Testing eight moments of five fermion modes

The c are fermion operators, and n = c†c. Does any state have these means?
  (a) ⟨n₂⟩ = 0.82, ⟨n₃⟩ = 0.52, ⟨n₁n₃⟩ = 0.18, ⟨n₂n₅⟩ = 0.28, ⟨n₃n₄⟩ = 0, ⟨n₃c†₁c₄⟩ = −0.14, ⟨c†₁c†₂c₅c₃⟩ = 0.24, ⟨c†₂c†₄c₅c₃⟩ = 0.34
  (b) ⟨n₂⟩ = 0.72, ⟨n₃⟩ = 0.54, ⟨n₁n₃⟩ = 0.34, ⟨n₂n₅⟩ = 0.36, ⟨n₃n₄⟩ = 0.22, ⟨n₃c†₁c₄⟩ = 0.08, ⟨c†₁c†₂c₅c₃⟩ = 0.24, ⟨c†₂c†₄c₅c₃⟩ = −0.3
  (c) ⟨n₂⟩ = 0.4, ⟨n₃⟩ = 0.3, ⟨n₁n₃⟩ = 0.05, ⟨n₂n₅⟩ = 0.2, ⟨n₃n₄⟩ = 0.1, ⟨n₃c†₁c₄⟩ = 0.1, ⟨c†₁c†₂c₅c₃⟩ = 0.2, ⟨c†₂c†₄c₅c₃⟩ = 0.2
  (d) ⟨n₂⟩ = 0.66, ⟨n₃⟩ = 0.64, ⟨n₁n₃⟩ = 0.02, ⟨n₂n₅⟩ = 0.32, ⟨n₃n₄⟩ = 0.52, ⟨n₃c†₁c₄⟩ = 0.02, ⟨c†₁c†₂c₅c₃⟩ = 0.36, ⟨c†₂c†₄c₅c₃⟩ = −0.14

(a) For A = x₁·c†₁c₃ + x₂·c†₄c₃ + x₃·c†₅c₂ with real x, every state has ⟨A†A⟩ = xᵀMx ≥ 0 (the G condition). Here Mᵢⱼ is the real part of ⟨Oᵢ†Oⱼ⟩, for the operators O in A. The given means are real, so the adjoint of each operator has the same mean:
  M₁₁ = ⟨n₃⟩ − ⟨n₁n₃⟩; M₁₂ = −⟨n₃c†₁c₄⟩; M₁₃ = ⟨c†₁c†₂c₅c₃⟩
  M₂₂ = ⟨n₃⟩ − ⟨n₃n₄⟩; M₂₃ = −⟨c†₂c†₄c₅c₃⟩
  M₃₃ = ⟨n₂⟩ − ⟨n₂n₅⟩
With the given numbers, M = [[0.34, 0.14, 0.24], [0.14, 0.52, −0.34], [0.24, −0.34, 0.54]]. No principal 2 × 2 minor is negative. Completing squares,
  50xᵀMx = (1/17)(17x₁ + 7x₂ + 12x₃)² + (1/5355)(−373x₂ + 315x₃)² − (902/315)x₂².

The squared forms are independent, so a negative coefficient makes xᵀMx negative for some x, and no state has these means. For example, A = c†₁c₃ − c†₄c₃ − c†₅c₂ demands ⟨n₂⟩ + 2⟨n₃⟩ − ⟨n₁n₃⟩ − ⟨n₂n₅⟩ − ⟨n₃n₄⟩ + 2⟨n₃c†₁c₄⟩ − 2⟨c†₁c†₂c₅c₃⟩ − 2⟨c†₂c†₄c₅c₃⟩ ≥ 0, but 0.82 + 2·0.52 − 0.18 − 0.28 + 2·(−0.14) − 2·0.24 − 2·0.34 = −0.04.

(b) With the given numbers, M = [[0.2, −0.08, 0.24], [−0.08, 0.32, 0.3], [0.24, 0.3, 0.36]]. Completing squares,
  50xᵀMx = (2/5)(5x₁ − 2x₂ + 6x₃)² + (9/10)(11x₂ + 2x₃)² − (189/2)x₂².

No state has these means: A = c†₁c₃ + c†₄c₃ − c†₅c₂ demands ⟨n₂⟩ + 2⟨n₃⟩ − ⟨n₁n₃⟩ − ⟨n₂n₅⟩ − ⟨n₃n₄⟩ − 2⟨n₃c†₁c₄⟩ − 2⟨c†₁c†₂c₅c₃⟩ + 2⟨c†₂c†₄c₅c₃⟩ ≥ 0, but 0.72 + 2·0.54 − 0.34 − 0.36 − 0.22 − 2·0.08 − 2·0.24 + 2·(−0.3) = −0.36.

(c) With the given numbers, M = [[0.25, −0.1, 0.2], [−0.1, 0.2, −0.2], [0.2, −0.2, 0.2]]. Completing squares,
  20xᵀMx = 4(x₁ − x₂ + x₃)² + (x₁ + 2x₂)² − 4x₂².

No state has these means: A = c†₁c₃ − c†₄c₃ − 2c†₅c₂ demands 4⟨n₂⟩ + 2⟨n₃⟩ − ⟨n₁n₃⟩ − 4⟨n₂n₅⟩ − ⟨n₃n₄⟩ + 2⟨n₃c†₁c₄⟩ − 4⟨c†₁c†₂c₅c₃⟩ − 4⟨c†₂c†₄c₅c₃⟩ ≥ 0, but 4·0.4 + 2·0.3 − 0.05 − 4·0.2 − 0.1 + 2·0.1 − 4·0.2 − 4·0.2 = −0.15.

(d) With the given numbers, M = [[0.62, −0.02, 0.36], [−0.02, 0.12, 0.14], [0.36, 0.14, 0.34]]. Completing squares,
  50xᵀMx = (1/6)(−x₁ + 6x₂ + 7x₃)² + (5/222)(37x₁ + 23x₃)² − (114/37)x₃².

No state has these means: A = c†₁c₃ + 2c†₄c₃ − 2c†₅c₂ demands 4⟨n₂⟩ + 5⟨n₃⟩ − ⟨n₁n₃⟩ − 4⟨n₂n₅⟩ − 4⟨n₃n₄⟩ − 4⟨n₃c†₁c₄⟩ − 4⟨c†₁c†₂c₅c₃⟩ + 8⟨c†₂c†₄c₅c₃⟩ ≥ 0, but 4·0.66 + 5·0.64 − 0.02 − 4·0.32 − 4·0.52 − 4·0.02 − 4·0.36 + 8·(−0.14) = −0.18.